Bose–Hubbard model on the square lattice with diagonals at fixed chemical potential: moment bootstrap

Each site of the infinite square lattice with diagonals (both diagonals of every square are bonds) holds any number of bosons, n = b†b. A site has 4 side bonds and 4 diagonal bonds.
H = −Σ_side (b_i†b_j + h.c.) − ½ Σ_diagonal (b_i†b_j + h.c.) + 8 Σ n_i(n_i − 1) − 7 Σ n_i.
Bound e, the lowest energy per site over all particle numbers.

Bounds and proved ranges are rounded outwards (lower ends down, upper ends up). Gaps come from the rounded bounds.

For a first lower bound, dropping (b_i − b_j)†(b_i − b_j) ≥ 0 from every bond leaves 8n(n − 1) − 13n on each site. For n = 0, 1, 2, … this convex function starts 0, −13, −10, 9, so e ≥ −13.

Trial states give the upper bounds −8.678 from a mean-field product with ⟨n⟩ = 1.14 and |⟨b⟩| = 0.90; −8.732 from a product of clusters of 4 sites.

The bootstrap works with the moments of a large periodic lattice's ground state, which stays a ground state when averaged over the space group, complex conjugation and the global phase. Let 1 be a neighbour of site 0 across a side bond and 2 be a neighbour across a diagonal bond, and average over the choices. Then
e = −7⟨n⟩ + 8⟨b†²b²⟩ − 4⟨b₀†b₁⟩ − 2⟨b₀†b₂⟩.
Minimizing this under constraints that the ground state obeys gives a lower bound. For any operators O, the matrix ⟨O†O′⟩ is positive (positivity), and ⟨[H, O]⟩ = 0 (stationarity). As no O can lower the energy, the matrix G(O, O′) = ½⟨O†[H, O′] + O′†[H, O]⟩ is positive too (stability). For example,
G(b, b) = 7⟨n⟩ − 16⟨b†²b²⟩ + 4⟨b₀†b₁⟩ + 2⟨b₀†b₂⟩
G(b†, b†) = −7 + 25⟨n⟩ + 16⟨b†²b²⟩ − 4⟨b₀†b₁⟩ − 2⟨b₀†b₂⟩
G(n, n) = 4⟨b₀†b₁⟩ + 2⟨b₀†b₂⟩
G(b², b²) = −2⟨b†²b²⟩ − 32⟨b†³b³⟩ + 8⟨b₀†²b₀b₁⟩ + 4⟨b₀†²b₀b₂⟩
G(b†b², b†b²) = −9⟨b†²b²⟩ − 41⟨b†³b³⟩ − 16⟨b†⁴b⁴⟩ + 8⟨b₀†²b₀b₁⟩ + 4⟨b₀†²b₀b₂⟩ + 4⟨b₀†³b₀²b₁⟩ + 2⟨b₀†³b₀²b₂⟩
G(b†², b†²) = 4 + 200⟨n⟩ + 194⟨b†²b²⟩ + 32⟨b†³b³⟩ − 16⟨b₀†b₁⟩ − 8⟨b₀†b₂⟩ − 8⟨b₀†²b₀b₁⟩ − 4⟨b₀†²b₀b₂⟩
G(b, b†b²) = −9⟨b†²b²⟩ − 16⟨b†³b³⟩ + 4⟨b₀†²b₀b₁⟩ + 2⟨b₀†²b₀b₂⟩

The first rung is positivity for the operators 1, b₀², b₀³, and b, b† and n on site 0 and its 8 neighbours. Later rungs add stationarity and stability, which grow with the moments in use, and these groups of operators with their adjoints (not counting any that the first rung has):
hops (16 operators): b_i†b_j, n_j on bonds at site 0
far (32 operators): b within two steps
cubics (82 operators): b_i, n_i b_i, n_i b_j, b_i†b_j² on the hops' bonds
pairs (33 operators): b_i², b_i b_j there
quartics (49 operators): b_i†²b_i², b_i†²b_i b_j, n_i n_j there
integers: ⟨O†(n₀ − m)(n₀ − m − 1)O′⟩ is positive, for m = 0…3 and O of degree 2 or less
Each dual certificate is checked in interval arithmetic. Its residual is controlled by a priori bounds ⟨b†ᵏbᵏ⟩ ≤ 1.9, 1.5, 0.83, 0.67, … for k = 1, 2, …, which follow from G(bᵏ, bᵏ) ≥ 0.

Each row keeps the earlier constraints. Where there was a choice, the first column shows the gap that each candidate would leave, and the best was taken. Gaps to −8.732 are relative to the size of the best trial state's hopping energy, which is 4.83.
gap if added | added | moments | largest matrix | e ≥ | gap | seconds (other candidates excluded)
– | first rung | 13 | 10 | −13.782 | 105% | 0.03
– | stationarity and stability | 22 | 10 | −13.782 | 105% | 0.02
hops 20%, far 105%, cubics 20%, pairs 105%, quartics 65%, integers 88% | hops | 165 | 26 | −9.676 | 20% | 0.1
far 20%, cubics 13%, pairs 14%, quartics 9.5%, integers 20% | quartics | 446 | 75 | −9.190 | 9.5% | 0.8
far 9.5%, cubics 8.1%, pairs 9.3%, integers 9.2% | cubics | 1184 | 75 | −9.122 | 8.1% | 6
far 6.8%, pairs 8.1%, integers 7.9% | far | 1524 | 75 | −9.061 | 6.8% | 14
pairs 6.8%, integers 6.7% | integers | 1524 | 75 | −9.054 | 6.7% | 17
– | pairs | 1524 | 75 | −9.051 | 6.6% | 15
The last rung has 128 stationarity equations. Its gap is 15% without stability, 13%* without quartics, 10% without hops, 8.9% without cubics, 7.8% without far, 6.8% without integers, 6.7% without pairs and 6.7% without stationarity. An asterisk means that the solver stalled short of the optimum, and the entry is the best that was certified with those constraints or some of them.

Some optimal moments of the first and last rungs follow. They are uncertified, and quantities at an optimum use their unrounded values. Extremizing a moment on the last rung, with the energy held below the best trial state's, proves a range for it. A dash marks a first-rung moment that isn't in e, or a range that wasn't calculated.
moment | first rung | last rung | proved range
⟨n⟩ | 1.31 | 1.15 | 1.05 to 1.23
⟨b†²b²⟩ | 0.41 | 0.49 | 0.30 to 0.63
⟨b₀†b₁⟩ | 1.31 | 0.83 | 0.62 to 0.93
⟨b₀†b₂⟩ | 1.313 | 0.809 | –
⟨n₀n₁⟩ | – | 1.268 | –
⟨b†³b³⟩ | – | 0.065 | –
At the last optimum, G(b, b†b²)² ≤ G(b, b) G(b†b², b†b²) reads 1.54² ≤ 5.14 × 1.56. The density is strictly between 1 and 2, which excludes a Mott insulator of integer filling. In all, −9.051 ≤ e ≤ −8.732. Fitted to the last rung's moments, the operator A ≈ b₀ + 1.58n₀b₀ − 0.32 Σ_side b_j − 0.095 Σ_diagonal b_j + 0.043n₀ Σ_side b_j + 0.031n₀ Σ_diagonal b_j − 0.24 Σ_side n_j b_j − 0.04 Σ_diagonal n_j b_j has ⟨A†A⟩ = 0.00077 before rounding, against 1.1 for its first term alone, so its square is a nearly tight constraint.

With stationarity, stability, hops, quartics and cubics added, at other chemical potentials:
coefficient of Σ n | e ≥ | trial state's e | ⟨n⟩
1 | −1.87 | −1.61 | 0.48 to 0.76
−3 | −5.03 | −4.65 | 0.76 to 1.04
−11 | −14.25 | −13.78 | 1.24 to 1.56
−15 | −20.44 | −19.90 | 1.51 to 1.81